A four-state model of the dipole moment μ_z of triplet GaAl, bounded by hand

GaAl has a bond of 2.74 Å, with z pointing from Ga to Al. Take the Coulomb Hamiltonian Ĥ of 6 electrons (38 more are frozen) in 8 orbitals: 10σ² 11σ² 12σ¹ 5π¹ of Hartree–Fock (ROHF) in cc-pVTZ, and the 4 virtual combinations closest to the STO-3G space. A is the dipole moment μ_z, Σqz over all charges q, about the centre of nuclear charge (in D).

Keep only the ROHF determinant Φ and the normalized parts 11σ 5π → 12σ 6π of ĤΦ, 11σ → 12σ of AΦ and 10σ 11σ → 5π 6π of ĤΦ. In that order, rounding defines a finite model. With rows separated by semicolons, the energy above Φ's, in 0.01 Eh, is
H = [0, 4, 0, 7; 4, 35, 2, 0; 0, 2, 16, 0; 7, 0, 0, 74],
and A = −0.026 + 0.1B, with
B = [0, 0, 66, 0; 0, 10, 51, 0; 66, 51, 21, 0; 0, 0, 0, −1].
Enclose ⟨B⟩ in the lowest eigenvector ψ of H, whose eigenvalue is E₀. Bounds are rounded outwards.

The bounds on s² and 2sΔ, and the second proof's energy U, are rounded up before they are used. Widths and the percentage come from the printed numbers.

Without its first row and column, H has Gershgorin discs that start at 35 − 2 = 33, 16 − 2 = 14 and 74. By interlacing, its second eigenvalue is at least β = 14. The discs of B give −96 ≤ B ≤ 138. A trial vector with mean energy U and variance σ² is within an angle of ψ whose sine s obeys s² ≤ σ²/(σ² + (β − U)²). If B has mean b and variance Δ² in it, splitting ψ along and across it gives b − 2sΔ − s²(b + 96) ≤ ⟨B⟩ ≤ b + 2sΔ + s²(138 − b).

Φ itself has U = b = 0, σ² = 4² + 7² = 65 and Δ² = 66² = 4356. So s² ≤ 65/(65 + 14²) ≈ 0.250, 2sΔ ≤ 66.0, and ⟨B⟩ lies in [−90, 101].

First-order perturbation theory gives (1, −4/35, 0/16, −7/74), and 20 times that rounds to v = (20, −2, 0, −2). Then v·v = 408, Hv = (−22, 10, −4, −8) and Bv = (0, −20, 1218, 2), so U = −444/408 ≈ −1.088235, σ² = 664/408 − U² ≈ 0.44319, b = 36/408 ≈ 0.088 and Δ² = 1483928/408 − b² ≈ 3637. So s² ≤ 0.44319/(0.44319 + 15.088²) ≈ 0.00195, 2sΔ ≤ 5.33, and ⟨B⟩ lies in [−6, 6].

Correcting each entry but the first by its residual over H_ii − U gives (20, −2 − 7.8/36.1, 4/17.1, −2 + 10.2/75.1), and 5 times that rounds to v = (100, −11, 1, −9). Then v·v = 10203, Hv = (−107, 17, −6, 34) and Bv = (66, −59, 6060, 9), so U = −11199/10203 ≈ −1.0976183, σ² = 12930/10203 − U² ≈ 0.062508, b = 13228/10203 ≈ 1.296 and Δ² = 36731518/10203 − b² ≈ 3598. So s² ≤ 0.062508/(0.062508 + 15.098²) ≈ 0.000275, 2sΔ ≤ 1.99, and ⟨B⟩ lies in [−0.8, 3.4].

A second proof needs no gap. If H + λB − L is positive, its mean in ψ gives λ⟨B⟩ ≥ L − E₀ ≥ L − U, with U = −1.0976 from the last v. Each L is just under the lowest eigenvalue of H + λB, found numerically, at the best of 12 round λ of each sign. For λ = 0.002 and L = −1.0962 that matrix is [1.0962, 4, 0.132, 7; 4, 36.1162, 2.102, 0; 0.132, 2.102, 17.1382, 0; 7, 0, 0, 75.0942]. Eliminating from the last row up, exactly but shown rounded, leaves [0.44369, 4, 0.132; 4, 36.1162, 2.102; 0.132, 2.102, 17.1382], then [0.44267, 3.98381; 3.98381, 35.85839], and finally 0.44267 − 3.98381²/35.85839 ≈ 7×10⁻⁵. All pivots are positive, so ⟨B⟩ ≥ (−1.0962 + 1.0976)/0.002 = 0.7.

For λ = −0.002 and L = −1.1028 that matrix is [1.1028, 4, −0.132, 7; 4, 36.0828, 1.898, 0; −0.132, 1.898, 17.0608, 0; 7, 0, 0, 75.1048]. Eliminating from the last row up, exactly but shown rounded, leaves [0.45038, 4, −0.132; 4, 36.0828, 1.898; −0.132, 1.898, 17.0608], then [0.44936, 4.01468; 4.01468, 35.87165], and finally 0.44936 − 4.01468²/35.87165 ≈ 4×10⁻⁵. All pivots are positive, so ⟨B⟩ ≤ (−1.1028 + 1.0976)/(−0.002) = 2.6.

The second proof's interval is 2.2 times narrower than the first proof's best. Together they put ⟨B⟩ in [0.7, 2.6], and this model's ⟨A⟩ in [0.044, 0.234] D. Diagonalization (uncertified) gives E₀ = −1.0986, a second eigenvalue of 15.8 against β = 14, and ⟨B⟩ = 1.658, of whose size the width is 115%. With all ³B₁ states of these orbitals, ⟨A⟩ would be 0.11; the bounds cover neither the truncation nor the rounding.